Hydrogen near a hard hyperbolic hollow

Let r₁ and r₂ be the distances from z = −5 and z = 5 on the axis. An electron is kept to r₁ − r₂ > 8, with ψ = 0 on the boundary and H = −½∇² − 1/r₂, in atomic units. Enclose E, the lowest level with L_z = 2, in the 3D continuum.

Bounds are rounded outwards (lower ones down, upper ones up), as are the least and greatest ratios before they are added. Gaps come from the printed numbers.

Removing the wall gives E ≥ −1/18.

With ξ, η = (r₁ ± r₂)/10 and ψ = (x + iy)² f(ξ)g(η), 2r₁r₂(H − ε)ψ/ψ = α(ξ) + β(η), where
  αf = (1 − ξ²)f″ − 6ξf′ − (50εξ² + 10ξ)f,
  βg = (η² − 1)g″ + 6ηg′ + (50εη² − 10η)g.
For positive f and g that vanish at the wall, min α + min β ≥ 0 proves E ≥ ε, and max α + max β ≤ 0 proves E ≤ ε, since (H − ε)ψ/ψ then has one sign (Barta). Write ε = −p²/50. Put t = (ξ − 1)/(ξ + 1) in f and η = 1 − 0.2t in g, with derivatives in t from now on. The form f = e^(−pξ)(ξ + 1)^σ u(t), with σ = 5/p − 3, keeps α bounded. When a quotient's numerator and denominator are expanded in t^j(1 − t)^(n − j), it is a weighted mean of the ratios of their coefficients.

At p = 0.633:
  400689αu = −(400689t − 801378t² + 400689t³)u″ − (1202067 + 2109943.452t − 4326555t²)u′ − (8213320.503279 + 13542067t)u,
  u = 1 + 9t + 21t² + 16t³,
  α = (−19031923.503279 − 173767194.597511t − 406544447.552859t² − 275255160.748464t³ − 47464576t⁴)/[400689(1 + 9t + 21t² + 16t³)],
  with ratios −19031923.503279/400689 ≈ −47.498, −249894888.610627/5208957 ≈ −47.974, −1042037572.365066/21637206 ≈ −48.160, −1685773333.659831/35661321 ≈ −47.272, −922063302.402113/18832383 ≈ −48.962.
  βg = −(10t − t²)g″ − (30 − 6t)g′ − (10.400689 − 2.1602756t + 0.01602756t²)g, and a finite β needs g″(1) = −(8/3)g′(1),
  g = (1 − t)(56 − 55t + 20t² − 3t³) = 56 − 111t + 75t² − 23t³ + 3t⁴,
  β = (2747.561416 − 2642.9866714t + 836.27351864t² − 32.7109052t³ − 6.801378t⁴ + 0.04808268t⁵)/(56 − 55t + 20t² − 3t³),
  with ratios 2747.561416/56 ≈ 49.064, 11094.8204086/225 ≈ 49.310, 17739.94099304/360 ≈ 49.278, 14093.80378232/287 ≈ 49.107, 5602.45776192/114 ≈ 49.144, 901.38406272/18 ≈ 50.077.
Since −48.97 + 49.06 > 0, E ≥ −0.008014.

At p = 0.625:
  64αu = −(64t − 128t² + 64t³)u″ − (192 + 352t − 704t²)u′ − (1335 + 2240t)u,
  u = 1 + 10t + 25t² + 20t³ + 7t⁴,
  α = (−3255 − 31910t − 79135t² − 67212t³ − 18689t⁴ − 1344t⁵)/[64(1 + 10t + 25t² + 20t³ + 7t⁴)],
  with ratios −3255/64 ≈ −50.859, −48185/960 ≈ −50.193, −239325/4800 ≈ −49.859, −528627/10560 ≈ −50.059, −534433/10688 ≈ −50.003, −201545/4032 ≈ −49.986.
  64βg = −(640t − 64t²)g″ − (1920 − 384t)g′ − (665 − 138t + t²)g,
  g = (1 − t)(19 − 19t + 7t² − t³) = 19 − 38t + 26t² − 8t³ + t⁴,
  β = (60325 − 59495t + 18048t² − 654t³ − 145t⁴ + t⁵)/[64(19 − 19t + 7t² − t³)],
  with ratios 60325/1216 ≈ 49.609, 242130/4864 ≈ 49.780, 383318/7744 ≈ 49.499, 299770/6144 ≈ 48.791, 116336/2432 ≈ 47.836, 18080/384 ≈ 47.083.
Since −49.85 + 49.79 < 0, E ≤ −0.007812.

Polynomials fitted to flatten α and β do better, and are checked exactly. Numerical solutions guide the fits and each ε. The ranges are taken at ε ≈ E, and gaps are relative to the free level's binding 1/18.
degree | range of α | range of β | lower | upper | relative gap | seconds
2 | 3.2 | 46 | −0.0104 | −0.0037 | 0.12 | 0.1
3 | 0.37 | 4.2 | −0.00846 | −0.00773 | 0.013 | 0.09
4 | 0.0082 | 0.24 | −0.007932 | −0.007896 | 6.5e-4 | 0.09
6 | 1.3e-8 | 8.1e-5 | −0.007912813 | −0.007912800 | 2.3e-7 | 0.1
α and β approach the separation constants −49.23 and 49.23 (uncertified).

Scaling the wall and both foci together:
nucleus's z | lower | upper
3.5 | −0.007541 | −0.007540
4.5 | −0.007784 | −0.007783
5 | −0.007913 | −0.007912
7 | −0.008491 | −0.008490